A wire network of eight cells at flux 1/12 per square

· · 1 2 3
4 5 6 · ·
7 8 · · ·

Equal digits mark the unit squares of one cell, and thin wires follow the cells' outlines. With f = 1/12 flux quanta per square, bound the lowest eigenvalue λ of (−i d/ds − a)², where a is the vector potential along a wire and junctions are Kirchhoff. In a superconductor, λ sets the Little–Parks shift of Tc.

Bounds are rounded outwards (lower ones down, upper ones up). Percentages come from the printed bounds.

From the picture's lower left corner, the junctions are at A(3, 3), B(4, 3), C(1, 2), D(2, 2), E(3, 2), F(4, 2), G(0, 1), H(1, 1), I(2, 1), J(1, 0). A ring of length P whose flux is δ from an integer costs at least (2πδ/P)². Share out each wire's kinetic energy among rings:

cells enclosed | wires | P | flux | level | share | share×level ≥
1 | AD AE DE | 4 | 1/12 | π²/576 | 1/6 | 0.0028
2 | AB AE BF EF | 4 | 1/12 | π²/576 | 1/6 | 0.0028
3 | BF BF′ | 4 | 1/12 | π²/576 | 1/2 | 0.0085
4 | CG CH GH | 4 | 1/12 | π²/576 | 1/3 | 0.0057
1, 6 | AD AE DI EI | 6 | 1/6 | π²/324 | 1/3 | 0.0101
2, 3 | AB AE BF′ EF | 6 | 1/6 | π²/324 | 1/3 | 0.0101
4, 5 | CD CG DI GH HI | 6 | 1/6 | π²/324 | 1/6 | 0.0050
4, 7 | CG CH GJ HJ | 6 | 1/6 | π²/324 | 1/6 | 0.0050
7, 8 | GH GJ HI IJ | 6 | 1/6 | π²/324 | 1/2 | 0.0152
1, 2, 3 | AB AD BF′ DE EF | 8 | 1/4 | π²/256 | 1/6 | 0.0064
1, 2, 6 | AB AD BF DI EF EI | 8 | 1/4 | π²/256 | 1/6 | 0.0064
4, 5, 7 | CD CG DI GJ HI HJ | 8 | 1/4 | π²/256 | 1/6 | 0.0064
5, 6, 8 | CD CH DE EI HJ IJ | 8 | 1/4 | π²/256 | 1/6 | 0.0064
1, 2, 5, 6, 8 | AB AD BF CD CH EF EI HJ IJ | 12 | 5/12 | 25π²/5184 | 1/6 | 0.0079
4, 5, 6, 7, 8 | CD CG DE EI GJ IJ | 10 | 5/12 | π²/144 | 1/6 | 0.0114

No wire's shares may exceed 1 in all, and each wire collects share×level from every ring through it. The phase θ is for later.

wire | cells beside it | ℓ | θ = 2πf∫x dy | share used | cost per probability
AB | 2 | 1 | 0 | 1 | 0.0028 + 0.0101 + 0.0064 + 0.0064 + 0.0079 = 0.0336
AD | 1 | 2 | −π/3 | 1 | 0.0028 + 0.0101 + 0.0064 + 0.0064 + 0.0079 = 0.0336
AE | 1, 2 | 1 | −π/2 | 1 | 0.0028 + 0.0028 + 0.0101 + 0.0101 = 0.0258
BF | 2, 3 | 1 | −2π/3 | 1 | 0.0028 + 0.0085 + 0.0064 + 0.0079 = 0.0256
BF′ | 3 | 3 | −5π/6 | 1 | 0.0085 + 0.0101 + 0.0064 = 0.0250
CD | 5 | 1 | 0 | 5/6 | 0.0050 + 0.0064 + 0.0064 + 0.0079 + 0.0114 = 0.0371
CG | 4 | 2 | 0 | 1 | 0.0057 + 0.0050 + 0.0050 + 0.0064 + 0.0114 = 0.0335
CH | 4, 5 | 1 | −π/6 | 5/6 | 0.0057 + 0.0050 + 0.0064 + 0.0079 = 0.0250
DE | 1, 6 | 1 | 0 | 2/3 | 0.0028 + 0.0064 + 0.0064 + 0.0114 = 0.0270
DI | 5, 6 | 1 | −π/3 | 5/6 | 0.0101 + 0.0050 + 0.0064 + 0.0064 = 0.0279
EF | 2 | 1 | 0 | 1 | 0.0028 + 0.0101 + 0.0064 + 0.0064 + 0.0079 = 0.0336
EI | 6 | 2 | −π/2 | 1 | 0.0101 + 0.0064 + 0.0064 + 0.0079 + 0.0114 = 0.0422
GH | 4, 7 | 1 | 0 | 1 | 0.0057 + 0.0050 + 0.0152 = 0.0259
GJ | 7 | 2 | 0 | 1 | 0.0050 + 0.0152 + 0.0064 + 0.0114 = 0.0380
HI | 5, 8 | 1 | 0 | 5/6 | 0.0050 + 0.0152 + 0.0064 = 0.0266
HJ | 7, 8 | 1 | −π/6 | 2/3 | 0.0050 + 0.0064 + 0.0064 + 0.0079 = 0.0257
IJ | 8 | 2 | −π/3 | 1 | 0.0152 + 0.0064 + 0.0079 + 0.0114 = 0.0409

The cheapest wire bounds the whole, so λ ≥ 0.0250, set by BF′ and CH. From above, London's trial state has constant modulus. If its phase winds (0, 0, 0, 0, 0, 0, 0, 0) times around the cells, its loop currents 2πj obey Kirchhoff's equations, with lengths as resistances and winding − flux as the source:

4j₁ − j₂ − j₆ = −1/12
−j₁ + 4j₂ − j₃ = −1/12
−j₂ + 4j₃ = −1/12
4j₄ − j₅ − j₇ = −1/12
−j₄ + 4j₅ − j₆ − j₈ = −1/12
−j₁ − j₅ + 4j₆ = −1/12
−j₄ + 4j₇ − j₈ = −1/12
−j₅ − j₇ + 4j₈ = −1/12

Thus j ≈ (−0.04181, −0.03893, −0.03057, −0.04542, −0.05479, −0.04498, −0.04354, −0.04542), and Σj×(right side) ≈ 0.02879. Times 4π², over the total length 24, this gives λ ≤ 0.04736. The windings (0, 0, 0, 0, 0, 1, 0, 0) give the next-lowest value, 0.3775.

Solving on each wire gives an exact count. The levels below k² number Σ⌊kℓ/π⌋ plus the negative pivots of the Hermitian matrix with diagonal Σ cot kℓ and off-diagonals −Σexp(iθ)/sin kℓ.

Here every kℓ is below π, so only the pivots count.

k | pivots, A to J | count
0.2162 | 11.3, 8.50, 11.3, 13.3, 11.0, 2.64, 8.26, 11.8, 4.80, 0.0019 | 0
0.2163 | 11.3, 8.49, 11.3, 13.3, 11.0, 2.63, 8.26, 11.8, 4.79, −0.0034 | 1

The count gives 0.046742 ≤ λ ≤ 0.046786. The rings reach 53% of that upper bound, and London's exceeds it by 1.2%.

The three methods at this and other fields:

flux f | rings' bound, best shares | λ | London's bound | windings
1/12 | 0.0263 | 0.046742 to 0.046786 | 0.0474 | (0, 0, 0, 0, 0, 0, 0, 0)
1/6 | 0.100 | 0.175 to 0.176 | 0.190 | (0, 0, 0, 0, 0, 0, 0, 0)
1/4 | 0.206 | 0.314 to 0.315 | 0.406 | (0, 0, 0, 0, 1, 0, 0, 0)
1/3 | 0.145 | 0.427 to 0.428 | 0.538 | (0, 1, 0, 0, 1, 0, 0, 0)
5/12 | 0.222 | 0.465 to 0.466 | 0.571 | (0, 1, 0, 0, 1, 0, 1, 0)
1/2 | 0.308 | 0.434 to 0.435 | 0.555 | (0, 1, 0, 1, 0, 1, 0, 1)